Band gap of a local-pseudopotential model of AlSb in the zincblende structure

The lattice is face-centred cubic (F4̄3m), with a = 6.13 Å. In conventional axes, a primitive cell has Al at (0, 0, 0), and Sb at (1/4, 1/4, 1/4). Reciprocal vectors G = (h, j, l) have integer entries that are all even or all odd, and a position τ has phase G·τ = 2π(hτ₁ + jτ₂ + lτ₃).

In eV, an electron has H = 4 |k + G|² + V, where |G|² = h² + j² + l², with no spin–orbit coupling and no cutoff on G. V(G) is the mean of w exp(−iG·τ) over the two atoms' positions τ. The model's form factors w vanish except at these G and their images under symmetry:

G | G² | w of Al | w of Sb
(1, 1, 1) | 3 | −2.04 | −3.67
(2, 0, 0) | 4 | −1.49 | −2.57
(2, 2, 0) | 8 | 0.63 | −0.09
(3, 1, 1) | 11 | 1.09 | 0.54

The lowest four bands Eₙ(k) are filled. Bound the gap Δ = min E₅(k) − max E₄(k) over the whole zone.

Bounds on V, |k| and the bands are rounded outwards (lower ones down, upper ones up), and scaled squared distances up. Unless stated otherwise, percentages and bounds on Δ come from the printed numbers.

Each species' structure factor gives the Fourier coefficients:

G | count | Σ exp(−iG·τ), Al | Σ exp(−iG·τ), Sb | V(G)
(1, 1, 1) | 8 | 1 | i | −1.02 − 1.835i
(2, 0, 0) | 6 | 1 | −1 | 0.54
(2, 2, 0) | 12 | 1 | 1 | 0.27
(3, 1, 1) | 24 | 1 | −i | 0.545 − 0.27i

With their counts, the sizes add up to about 37.9, and subdividing the cell proves V ≥ −15.9. Symmetry and time reversal leave 1/48 of the zone, a polyhedron with corners Γ = (0, 0, 0), L = (1/2, 1/2, 1/2), X = (1, 0, 0), U = (1, 1/4, 1/4), K = (3/4, 3/4, 0) and W = (1, 1/2, 0). There |k| ≤ 1.119, so beyond a cutoff H ≥ d(G) = 4(|G| − 1.119)² − 15.9. Once every d exceeds 13, the Ritz matrix minus Σ V|G⟩⟨G|V/(d − 13) over omitted waves (Schur) is a lower matrix, whose levels below 13 eV are lower bounds. Where a coarse search puts the edges, the two matrices give:

waves | next G² | least d | E₄ at Γ | E₅ at Γ
27 | 11 | 3 | ≤ 7.29, no lower bound | ≤ 9.11, no lower bound
59 | 16 | 17 | [6.62, 7.00] | [8.49, 8.86]
137 | 27 | 51 | [6.903, 6.922] | [8.780, 8.796]
283 | 43 | 102 | [6.914336, 6.914436] | [8.789347, 8.789434]

With 283 waves, the main points of the zone have these levels.

k | levels for V = 0 | lower bands, roughly | E₄ | E₅
Γ | 0, 12.00 (×8) | −3.1, 6.9, 6.9 | [6.91, 6.92] | [8.78, 8.79]
L | 3.00 (×2), 11.00 (×6) | −1.9, 2.0, 6.2 | [6.16, 6.17] | [8.88, 8.89]
X | 4.00 (×2), 8.00 (×4) | −1.4, 1.9, 5.1 | [5.08, 5.09] | [8.89, 8.90]
W | 5.00 (×4), 13.00 (×4) | −1.3, 2.0, 4.4 | [4.64, 4.65] | [11.49, 11.50]
U | 4.50 (×3), 8.50 (×2) | −1.4, 2.0, 4.2 | [5.38, 5.39] | [9.42, 9.43]

In between, H(k) − 4|k|² is affine in k. So on a tetrahedron, the top Ritz value in the centre's four valence states is convex, and its corner values bound E₄ from above. For E₅, add to the lower matrix a large multiple of the projector on the centre's four lowest states. That has rank four, so the least eigenvalue μ is still at most E₅. For any point c, μ − 4|k − c|² is concave in k, so its least value at the corners bounds the whole cell. With rounded entries, twelve tetrahedra give E₅ ≥ 8.00:

corners (worst 6 cells) | μ there | c | 4 × squared distance to c | least difference
(1/2, 1/4, 0), L, U, W | 10.15, 8.06, 9.01, 11.05 | (0.59, 0.45, 0.45) | 1.01, 0.06, 1.00, 1.50 | 8.00
(1/2, 1/4, 0), L, K, W | 10.14, 8.06, 9.07, 11.04 | (0.54, 0.54, 0.42) | 1.05, 0.04, 1.06, 1.56 | 8.01
(1/2, 1/8, 1/8), L, U, (1/2, 1/4, 0) | 9.72, 8.17, 9.10, 10.05 | (0.6, 0.45, 0.45) | 0.89, 0.06, 0.96, 1.01 | 8.11
(3/8, 3/8, 0), L, K, (1/2, 1/4, 0) | 10.31, 8.19, 9.35, 10.15 | (0.53, 0.53, 0.44) | 0.97, 0.03, 1.17, 1.10 | 8.16
Γ, (1/2, 0, 0), (1/2, 1/8, 1/8), (1/2, 1/4, 0) | 8.19, 9.34, 9.71, 10.06 | Γ | 0, 1.00, 1.13, 1.25 | 8.19
Γ, (1/4, 1/4, 1/4), (1/2, 1/8, 1/8), (1/2, 1/4, 0) | 8.22, 8.93, 9.75, 10.11 | (0.01, 0.01, 0.01) | 0.01, 0.70, 1.07, 1.20 | 8.21

Conversely, E₄ ≥ 6.914336 at Γ and E₅ ≤ 8.789434 there too, so Δ ≤ 1.875098. The slack is the distance to that, as a share of its size. Now bisect the worst cell repeatedly, each half keeping its parent's bound if that is better. Here the corner values and distances aren't rounded.

tetrahedra | max E₄ ≤ | min E₅ ≥ | Δ ≥ | slack | time
3 + 3 | 10.12 | 7.23 | −2.89 | 254% | 0.4 s
12 + 12 | 8.06 | 8.01 | −0.05 | 103% | 2.1 s
50 + 50 | 7.05 | 8.52 | 1.47 | 22% | 9.4 s
200 + 200 | 6.9167 | 8.7893 | 1.8726 | 0.13% | 38 s
600 + 200 | 6.91444 | 8.78934 | 1.87490 | 0.011% | 50 s

So 1.87490 ≤ Δ ≤ 1.875098 eV in this model. Before rounding, the cutoff's uncertainty in the two levels behind the upper bound makes up nearly all of this interval. Discarding the cells whose bounds rule them out puts the maximum within 0.091 of Γ and the minimum within 0.0022 of Γ, up to symmetry. The direct gap at Γ is at most 8.789434 − 6.914336 = 1.875098, and so within 0.000198 of Δ.

Measured from E₄ at Γ, band 5 at three of these points depends on the form factors as follows.

w set to 0 at | Γ | L | X
no shell | [1.86, 1.88] | [1.96, 1.98] | [1.97, 1.99]
G² = 3 | [0.00, 0.01] | [−0.27, −0.26] | [−3.46, −3.45]
G² = 4 | [1.93, 1.94] | [1.50, 1.51] | [1.38, 1.39]
G² = 8 | [1.00, 1.01] | [1.58, 1.59] | [1.93, 1.94]
G² = 11 | [0.00, 0.01] | [0.15, 0.16] | [0.78, 0.79]